Lowest level of a dodecomino with hard, free and attractive walls

· A · · ·
· B C · ·
D E F G ·
H I J K L

In the union of these 12 unit squares, a particle has the energy ∫|∇ψ|² + ∮αψ², so that ∂ψ/∂n + αψ = 0 on the boundary. Here α = −2 along the top of G; α = 0 (free, or Neumann) along the bottom of HIJKL, the right of A and the top of A; and α = ∞ (hard, ψ = 0) on every other wall. Bound the lowest eigenvalue λ, in the continuum, and decide its sign. How does λ respond to a change of one wall?

Bounds are rounded outwards (lower ones down, upper ones up). Gaps come from the printed numbers.

Along a straight run of squares, the energy per unit probability is at least the lowest level of an interval with the same length and end coefficients.

direction | runs | length | α at the ends | level ≥
along x | A | 1 | 0, ∞ | 2.467
along x | BC | 2 | ∞, ∞ | 2.467
along x | DEFG | 4 | ∞, ∞ | 0.616
along x | HIJKL | 5 | ∞, ∞ | 0.394
along y | ABEI | 4 | 0, 0 | 0
along y | CFJ | 3 | 0, ∞ | 0.274
along y | DH | 2 | 0, ∞ | 0.616
along y | GK | 2 | −2, 0 | −4.006
along y | L | 1 | 0, ∞ | 2.467

No square's two runs are cheaper than K's, so slicing gives λ ≥ −3.612.

From above, try a piecewise bilinear ψ with these corner values:

 ·  0  0  ·  ·  ·
 ·  0  0  0  ·  ·
 0  0  6  0  0  ·
 0  9 13 10  0  0
 0 12 17 13  6  0

Summed over A to L, ∫|∇ψ|² = (0 + 144 + 144 + 324 + 538 + 564 + 400 + 684 + 196 + 148 + 564 + 144)/6 = 1925/3 and ∫ψ² = (0 + 144 + 144 + 324 + 2032 + 2172 + 400 + 1332 + 5950 + 6394 + 2172 + 144)/36 = 5302/9. The integral of ψ² is 0 where α = −2. So λ ≤ 525/482 ≤ 1.090.

Hersch's method gives each shared edge its own number p, and adds p∫ψ² over that edge to the energy on one side and −p∫ψ² on the other, which changes nothing in total. Each square then separates into intervals with these Robin coefficients at their ends (α at walls), and λ is at least the lowest square's level. The table gives each interval's two coefficients and its ground state, with rounded constants and coordinates measured within the square, and adds up the exact levels, each rounded down.

square | x ends: ground state | y ends: ground state | level ≥
A | (∞, 0): sin(πx/2) | (−1.3, 0): cosh(1.45(1−y)) | 2.467 − 2.106 = 0.361
B | (∞, −0.8): sin(0.759x) | (−0.7, 1.3): sinh(0.509(1−y) + 0.41) | 0.576 − 0.260 = 0.316
C | (0.8, ∞): sin(1.96(1−x)) | (−2, ∞): sinh(1.92(1−y)) | 3.836 − 3.668 = 0.168
D | (∞, −1.5): sinh(1.29x) | (−0.3, ∞): sin(1.35(1−y)) | −1.659 + 1.829 = 0.170
E | (1.5, −0.6): 1 + 1.50x | (−0.3, 0.7): sin(0.409(1−y) + 0.53) | 0.167
F | (0.6, −1.2): cosh(1.27x + 0.51) | (0.5, 2): cos(1.34y − 0.36) | −1.613 + 1.791 = 0.178
G | (1.2, ∞): sin(2.09(1−x)) | (0.2, −2): cosh(2.05y + 0.098) | 4.375 − 4.223 = 0.152
H | (∞, −1): x | (0, 0.3): cos(0.522y) | 0.272
I | (1, −0.5): 1 + 1.00x | (0, 0.3): cos(0.522y) | 0.272
J | (0.5, 0.4): cos(0.914x − 0.50) | (0, −0.5): cosh(0.772y) | 0.834 − 0.596 = 0.238
K | (−0.4, 1.6): sin(0.630(1−x) + 0.38) | (0, −0.2): cosh(0.463y) | 0.396 − 0.215 = 0.181
L | (−1.6, ∞): sinh(1.43(1−x)) | (0, ∞): cos(πy/2) | −2.031 + 2.467 = 0.436

Hence λ ≥ 0.152, set by G. Subdividing tightens this. Each row below uses the optimal p on its grid for the lower bound, and Rayleigh–Ritz with piecewise biquadratic functions for the upper one. The best trial state's kinetic energy is 1.38. Graded parts grow as 1:3:5:… from both ends.

parts per side | numbers p | functions | lower | upper | gap/kinetic energy | time
1 | 15 | 44 | 0.187 | 0.923 | 53% | 9 ms
2 equal | 78 | 186 | 0.462 | 0.882 | 30% | 20 ms
4 graded | 348 | 758 | 0.677 | 0.838 | 12% | 40 ms
8 graded | 1464 | 3054 | 0.754 | 0.817 | 4.6% | 0.2 s
16 graded | 6000 | 12254 | 0.783 | 0.809 | 1.9% | 0.6 s

The attraction is too weak to pull λ below zero, which the printed certificate is the first to prove.

With a single wall changed, the same two methods give these enclosures of λ, for seven of the twelve walls.

wall | α | lower | upper
top of G | −2 → 0 | 0.9294 | 0.9361
top of A | 0 → ∞ | 0.775 | 0.811
bottom of HIJKL | 0 → ∞ | 1.53 | 1.66
right of A | 0 → ∞ | 0.776 | 0.812
left of AB | ∞ → 0 | 0.682 | 0.726
top of C | ∞ → 0 | 0.756 | 0.794
right of C | ∞ → 0 | 0.4191 | 0.4253